Sobolev-type inequalities for a quadratic-plus-quartic potential on the line

(a) A particle on the line has H = −d²/dx² + V with V = x⁴ + 2x² (ħ²/2m = 1). E₀ is its lowest energy. Bound E₀ from below by integrals over the classically allowed region.
(b) As in (a), with V = x⁴ + 4x².

Bounds are rounded outwards (lower ones down, upper ones up), and integrals are rounded up. Gaps and percentages come from the rounded numbers as printed.

(a) The ground state has no node, so work among even states. By symmetry all formulas are written for x > 0.

On the line, a well −v binds with energy at most κ², where κ^(2p − 1) = Cₚ∫vᵖ, C₁ = 1/2, C₂ = 3/16 and C₃ = 5/36 (Keller's sharp form of Sobolev's inequality). V increases, so with μ = V(R) it is at least μ − v, where v = μ − V on |x| < R and 0 elsewhere.

With x = Rs, μ − V = a(1 − s⁴) + b(1 − s²), where a = R⁴ and b = 2R². With Iₚ = ∫vᵖ over (0, R), E₀ ≥ μ − (2CₚIₚ)^(2/(2p − 1)).

I₁ = R(4a/5 + 2b/3) = 4R⁵/5 + 4R³/3. At R = 0.7, with each term rounded up, that is at most 0.1345 + 0.4574 = 0.5919, so E₀ ≥ 0.7⁴ + 2·0.7² − (0.5919)² > 0.86975.

I₂ = R(32a²/45 + 128ab/105 + 8b²/15) = 32R⁹/45 + 256R⁷/105 + 32R⁵/15. At R = 1.1, with each term rounded up, that is at most 1.677 + 4.752 + 3.436 = 9.865, so E₀ ≥ 1.1⁴ + 2·1.1² − ((3/8)·9.865)^(2/3) > 1.49214.

I₃ = R(128a³/195 + 1984a²b/1155 + 32ab²/21 + 16b³/35) = 128R¹³/195 + 3968R¹¹/1155 + 128R⁹/21 + 128R⁷/35. At R = 1.3, with each term rounded up, that is at most 19.9 + 61.6 + 64.7 + 23 = 169.2, so E₀ ≥ 1.3⁴ + 2·1.3² − ((5/18)·169.2)^(2/5) > 1.57123.

Upper bound. The mean energy of any trial state is at least E₀. The state ψ = e^(−ax²/2) has ⟨xⁿ⁺²⟩/⟨xⁿ⟩ = (n + 1)/(2a), and kinetic energy a/2. So ⟨H⟩ = a/2 + 3/(4a²) + 1/a, which has a minimum near a = 1.89, and a = 9/5 gives E₀ ≤ 9/10 + 25/108 + 5/9 = 911/540 < 1.68704.

A more flexible state does better. Take ψ = (1 + x²/2)φ with φ = e^(−21x²/16), so that ψ′/φ = −21x³/16 − 13x/8. Averaging over the normalized φ², ⟨xⁿ⁺²⟩/⟨xⁿ⟩ = 4(n + 1)/21, so ⟨x²⟩ = 4/21, ⟨x⁴⟩ = 16/147, ⟨x⁶⟩ = 320/3087 and ⟨x⁸⟩ = 1280/9261. Then
  norm = ⟨x⁴/4 + x² + 1⟩ = 4/147 + 4/21 + 1 = 179/147
  kinetic = ⟨441x⁶/256 + 273x⁴/64 + 169x²/64⟩ = 5/28 + 13/28 + 169/336 = 55/48
  potential = ⟨x⁸/4 + 3x⁶/2 + 3x⁴ + 2x²⟩ = 320/9261 + 160/1029 + 16/49 + 8/21 = 8312/9261
and E₀ ≤ (55/48 + 8312/9261)/(179/147) < 1.67807.

So 1.57123 ≤ E₀ ≤ 1.67807, a gap of 6.4% of the zero-point energy. Numerically (uncertified) E₀ ≈ 1.677826. On the same scale the lower bounds 0.86975, 1.49214 and 1.57123 miss it by 48%, 11% and 6.4%, and the upper bounds 1.68704 and 1.67807 by 0.55% and 0.015%.

(b) With x = Rs, μ − V = a(1 − s⁴) + b(1 − s²), where a = R⁴ and b = 4R².

I₁ = R(4a/5 + 2b/3) = 4R⁵/5 + 8R³/3. At R = 0.6, with each term rounded up, that is at most 0.0623 + 0.576 = 0.6383, so E₀ ≥ 0.6⁴ + 4·0.6² − (0.6383)² > 1.1621.

I₂ = R(32a²/45 + 128ab/105 + 8b²/15) = 32R⁹/45 + 512R⁷/105 + 128R⁵/15. At R = 1, with each term rounded up, that is at most 0.72 + 4.88 + 8.54 = 14.14, so E₀ ≥ 1 + 4 − ((3/8)·14.14)^(2/3) > 1.9592.

I₃ = R(128a³/195 + 1984a²b/1155 + 32ab²/21 + 16b³/35) = 128R¹³/195 + 7936R¹¹/1155 + 512R⁹/21 + 1024R⁷/35. At R = 1.2, with each term rounded up, that is at most 7.1 + 51.1 + 125.9 + 104.9 = 289, so E₀ ≥ 1.2⁴ + 4·1.2² − ((5/18)·289)^(2/5) > 2.0547.

Upper bound. The state ψ = e^(−ax²/2) has ⟨xⁿ⁺²⟩/⟨xⁿ⟩ = (n + 1)/(2a), and kinetic energy a/2. So ⟨H⟩ = a/2 + 3/(4a²) + 2/a, which has a minimum near a = 2.30, and a = 7/3 gives E₀ ≤ 7/6 + 27/196 + 6/7 = 1271/588 < 2.1616.

So 2.0547 ≤ E₀ ≤ 2.1616, a gap of 5.0% of the zero-point energy. Numerically (uncertified) E₀ ≈ 2.15882. On the same scale the lower bounds 1.1621, 1.9592 and 2.0547 miss it by 46%, 9.2% and 4.8%, and the upper by 0.13%.